A one-dimensional mixture of two Bose gases and one Fermi gas with contact repulsion

Spinless particles fill an infinite line, with ħ = 1, total density 1 and pair potentials λc δ(x − x′). We bound the ground-state energy per particle, E, at λ = 0.02, 0.2, 0.5 and 2.

Species | Density | Mass | c with A | c with B | c with C
A (boson) | 0.6 | 1 | 3 | 3 | 0
B (boson) | 0.3 | 1.25 | 3 | 6 | 4
C (fermion) | 0.1 | 1 | 0 | 4 | –

Bounds on E and e(γ) are rounded outwards (lower ones down, upper ones up). Gaps come from the printed numbers.

A Lieb–Liniger gas of density n, inverse mass μ and coupling g has the energy density μn³e(γ)/2, with γ = g/(μn). Here e rises from γ at weak coupling to π²/3, and is enclosed from its integral equation, at the unrounded γ. The lowest state of any symmetry is bosonic, so this is a lower bound for any set of species that share μ and g. Split H into such pieces, where the μ's of those that hold a species add to at most its 1/mass, and the g's of those that hold a pair to at most its λc. The pieces' energies add to a lower bound. Like fermions never meet, so their coupling counts as ∞.

λ | Piece | n | μ | g | γ | e(γ) ≥ | Energy
0.02 | AB | 0.9 | 0.63 | 0.06 | 0.106 | 0.091935 | 0.021111
0.02 | BC | 0.4 | 0.169 | 0.06 | 0.888 | 0.58284 | 0.003152
0.02 | C | 0.1 | 0.831 | ∞ | ∞ | 3.2898 | 0.001367
So E ≥ 0.02563. Unused coupling: BC 0.02.
0.2 | AB | 0.9 | 0.67 | 0.6 | 0.995 | 0.6367 | 0.15549
0.2 | BC | 0.4 | 0.13 | 0.6 | 11.5 | 2.408 | 0.01002
0.2 | C | 0.1 | 0.87 | ∞ | ∞ | 3.289 | 0.00143
So E ≥ 0.1669. Unused coupling: BC 0.2.
0.5 | AB | 0.9 | 0.8 | 1.48 | 2.06 | 1.069 | 0.3117
0.5 | A | 0.6 | 0.2 | 0.02 | 0.167 | 0.1395 | 0.0030
0.5 | C | 0.1 | 1 | ∞ | ∞ | 3.289 | 0.0016
So E ≥ 0.316. Unused coupling: AB 0.02, BB 1.52, BC 2.
2 | AB | 0.9 | 0.8 | 5.6 | 7.78 | 2.124 | 0.6194
2 | A | 0.6 | 0.2 | 0.4 | 3.33 | 1.435 | 0.0310
2 | C | 0.1 | 1 | ∞ | ∞ | 3.289 | 0.0016
So E ≥ 0.652. Unused coupling: AB 0.4, BB 6.4, BC 8.

From above, a group of species shares one Lieb–Liniger wavefunction, with μ averaged over its particles and g over its pairs. Groups that overlap are independent, and add the mean field λc n n′ for each two of their species. Separate domains divide the line; n is then the density inside one, and its energy is weighted by its share.

λ | Group | Domain (share) | n | μ | g | γ | e(γ) ≤ | Energy
0.02 | AB | 1 (1) | 0.9 | 14/15 | 1/15 | 0.0794 | 0.07029 | 0.023913
0.02 | C | 1 (1) | 0.1 | 1 | ∞ | ∞ | 3.290 | 0.001645
Mean field adds 0.002400, so E ≤ 0.02796.
0.2 | A | 1 (0.61) | 60/61 | 1 | 0.6 | 0.610 | 0.4317 | 0.12530
0.2 | C | 1 (0.61) | 10/61 | 1 | ∞ | ∞ | 3.290 | 0.00442
0.2 | B | 2 (0.39) | 10/13 | 0.8 | 1.2 | 1.95 | 1.033 | 0.07335
So E ≤ 0.2031.
0.5 | A | 1 (0.62) | 30/31 | 1 | 1.5 | 1.55 | 0.8827 | 0.2480
0.5 | C | 1 (0.62) | 5/31 | 1 | ∞ | ∞ | 3.290 | 0.0043
0.5 | B | 2 (0.38) | 15/19 | 0.8 | 3 | 4.75 | 1.727 | 0.1292
So E ≤ 0.382.
2 | A | 1 (0.65) | 12/13 | 1 | 6 | 6.50 | 1.984 | 0.5072
2 | C | 1 (0.65) | 2/13 | 1 | ∞ | ∞ | 3.290 | 0.0039
2 | B | 2 (0.35) | 6/7 | 0.8 | 12 | 17.5 | 2.657 | 0.2342
So E ≤ 0.746.

Method | λ = 0.02 | λ = 0.2 | λ = 0.5 | λ = 2
E ≥, pieces of one species (0.02 s per λ) | 0.01501 | 0.0897 | 0.159 | 0.284
E ≥, pieces of up to two species (0.04 s) | 0.02563 | 0.1669 | 0.316 | 0.652
E ≥, pieces of up to three species (0.05 s) | 0.02563 | 0.1669 | 0.316 | 0.652
E ≤, all independent | 0.02822 | 0.2218 | 0.490 | 1.605
E ≤, one group | 1.54624 | 1.5463 | 1.547 | 1.547
E ≤, all apart | 0.05660 | 0.3021 | 0.543 | 1.030
E ≤, best grouping | 0.02796 | 0.2031 | 0.382 | 0.746
best gap/upper bound | 8.3% | 18% | 17% | 13%